Delsarte–Yudin bounds for 108 particles on the sphere S⁵ with the logarithmic repulsion −ln r

N = 108 classical particles lie on the unit sphere in ℝ⁶, and r is the chord between two. The energy E sums −ln r over all 5778 pairs, and E₀ is its minimum.

Bounds are rounded outwards (lower ones down, upper ones up). Gaps come from the printed bounds, and shares of the gap are rounded so that they add up.

With t = x·y = 1 − r²/2, a pair has f(t) = −½ ln(2 − 2t). The zonal polynomials of S⁵ are P₁ = t, P₂ = (6t² − 1)/5, P₃ = (8t³ − 3t)/5, P₄ = (80t⁴ − 48t² + 3)/35, P₅ = (24t⁵ − 20t³ + 3t)/7, P₆ = (112t⁶ − 120t⁴ + 30t² − 1)/21, P₇ = (128t⁷ − 168t⁵ + 60t³ − 5t)/15, … By the addition theorem, each structure factor S_k = 1 + (1/54) Σ_pairs P_k(t) is a sum of squares. For h = Σ c_k P_k,
E = 5832 c₀ − 54 h(1) + Σ_pairs (f − h) + 54 Σ_(k≥1) c_k S_k,
so E₀ ≥ 5832 c₀ − 54 h(1) if h ≤ f and c₁, c₂, … ≥ 0.

Where should h touch f? The uniform moments are ⟨t^j⟩ = 0, 1/6, 0, 1/16, 0, 1/32, 0, … If S₁ to S_m vanished, a particle's 107 partners would have Σ t^j = 108⟨t^j⟩ − 1 = −1, 17, −1, 23/4, −1, 19/8, −1, … up to j = m. Rule m, the Gauss or Radau quadrature for these sums, puts w partners at each root t of a polynomial. As f's derivatives are nonnegative, its Hermite interpolant there is an h ≤ f. Each has c_k ≥ 0, and proves E₀ ≥ 54 Σ w f. The last column is the rule's own 1 + Σ w P_(m+1)(t), which no real configuration can make negative. All entries are calculated from the unrounded t and w.
m | polynomial | t (w) | f(t) | lower bound | S_(m+1)
1 | 107t + 1 | −0.009 (107) | −0.3512 | −2030 | −20
2 | (t + 1)(53t − 8) | −1 (14.9), 0.151 (92.1) | −0.6931, −0.2648 | −1875 | −22
3 | 101t² + 5t − 16 | −0.424 (51.43), 0.374 (55.57) | −0.5231, −0.1123 | −1790.1 | −6.9
4 | (t + 1)(64t² − 11t − 8) | −1 (3.63), −0.278 (60.28), 0.450 (43.09) | −0.6931, −0.4692, −0.04785 | −1774.5 | −6.6
5 | 216t³ + 40t² − 71t − 5 | −0.641 (20.35), −0.069 (56.31), 0.525 (30.34) | −0.5943, −0.3798, 0.02561 | −1766.21 | −1.7
6 | (t + 1)(440t³ + 8t² − 132t − 1) | −1 (0.93), −0.553 (26.23), −0.008 (52.51), 0.543 (27.34) | −0.6931, −0.5667, −0.3503, 0.04443 | −1765.090 | 0.31
At m = 7, 620t⁴ + 700t³ − 162t² − 210t − 3 has a root outside (−1, 1). Rule 6 has S₈ = 5.5, S₉ = −0.17, S₁₀ = −0.48, S₁₁ = 0.19, S₁₂ = 2.5.

For an explicit h of degree 6, round the nodes to −1, −0.55, −0.55, 0, 0, 0.55, 0.55 (doubled where h is tangent). Calculated unrounded and shown to 7 decimals, f's divided differences are
order 0: −0.6931472, −0.5657011, −0.5657011, −0.3465736, −0.3465736, 0.0526803, 0.0526803
order 1: 0.2832136, 0.3225806, 0.3984136, 0.5, 0.7259161, 1.1111111
order 2: 0.0874823, 0.1378781, 0.1847026, 0.4107565, 0.7003546
order 3: 0.0503958, 0.0851355, 0.2055036, 0.5265419
order 4: 0.0347398, 0.1094255, 0.2918531
order 5: 0.0481843, 0.1658432
order 6: 0.075909
h = −0.6931472 + 0.2832136(t + 1) + 0.0874823(t + 1)(t + 0.55) + 0.0503958(t + 1)(t + 0.55)² + 0.0347398(t + 1)(t + 0.55)²t + 0.0481843(t + 1)(t + 0.55)²t² + 0.075909(t + 1)(t + 0.55)²t²(t − 0.55)
= −0.3465736 + 0.5t + 0.2439823t² + 0.155336t³ + 0.1547143t⁴ + 0.1658432t⁵ + 0.075909t⁶
= −0.2938681 + 0.5893466 P₁ + 0.3043973 P₂ + 0.1834617 P₃ + 0.1032699 P₄ + 0.0483709 P₅ + 0.0142329 P₆.
Here f − h = (t + 1)(t + 0.55)²t²(t − 0.55)² f⁽⁷⁾(ξ)/5040 ≥ 0, h(1) = 0.949211 and E₀ ≥ −1765.10.

Rule 6 violates S₉ ≥ 0. Linear programs go further, with h ≤ f proved in interval arithmetic.
degree | k > 6 held at S_k ≈ 0 | nearest shells t (w) with w ≥ 0.01, uncertified | lower bound | next S_k ≤ −0.002 (k ≤ 22) | seconds
9 | 9 | −0.551 (26.28), −0.007 (52.42), 0.543 (27.31) | −1765.083 | S₁₀ = −0.65 | 0.1
10 | 9, 10 | −0.297 (8.79), 0.012 (48.37), 0.545 (26.9) | −1765.013 | S₁₁ = −0.13 | 0.1
11 | 9, 10, 11 | −0.248 (9.98), 0.018 (46.5), 0.545 (26.81) | −1765.002 | S₁₅ = −0.11 | 0.1
15 | 9, 10, 11, 15 | −0.167 (10.45), 0.025 (43.44), 0.545 (26.77) | −1764.998 | – | 0.1

The best of 259 numerical descents has, numerically, 22 kinds of site, with t from −0.996 to 0.651. Its verified energy gives −1764.998 ≤ E₀ ≤ −1764.326. Random positions average −1685.25, so the correlation energy (the amount that the upper bound saves) is 79.08. Relative to the correlation energy, the gap is 336% at degree 1, 140% at 2, 33% at 3, 13% at 4, 2.4% at 5, 0.97% at 6, 0.96% at 9, 0.87% at 10, 0.85% at 11 and 0.85% at 15.

Of the remaining gap of 0.672, Σ (f − h) supplies 51.0% (all shares are uncertified, and from unrounded values). Here the trial's pairs are assigned to the relaxed optimum's nearest shell in t:
r | partners, relaxed | partners, trial | share of gap
0.954 | 26.8 | 29.11 | 45.1%
1.397 | 43.4 | 37.93 | 1.3%
1.528 | 10.5 | 12.72 | 0.1%
1.685 | 4.56 | 9.04 | under 0.1%
1.779 | 20.9 | 17.35 | 3.0%
1.999 | 0.85 | 0.85 | 1.5%
The S_k supply 49.0%, with 15.1% from those that the next table leaves out. Forbidding P_k at degree 15 adds the last column to the relative gap. A 0 means zero within the solvers' tolerance.
k | c_k | relaxed S_k | trial S_k | share of gap | loss
1 | 0.589 | 0 | 0 | 0% | 1800%
2 | 0.303 | 0 | 0.00013 | 0.3% | 284%
4 | 0.101 | 0 | 0.0081 | 6.5% | 28%
5 | 0.0463 | 0 | 0.019 | 7.0% | 9.7%
6 | 0.0132 | 0 | 0.15 | 15.6% | 1.0%
7 | 0 | 0.58 | 1.1 | 0% | 0
8 | 0 | 4.9 | 3.7 | 0% | 0
9 | 0.00165 | 0 | 0.34 | 4.5% | 0.0059%

No slack term can exceed the gap, so a ground state has every r ≥ 0.21 (by interval bounds on the last f − h; the trial's least is 0.835) and S₁ ≤ 0.672/(54c₁) ≤ 0.022, or |Σx| ≤ 1.6.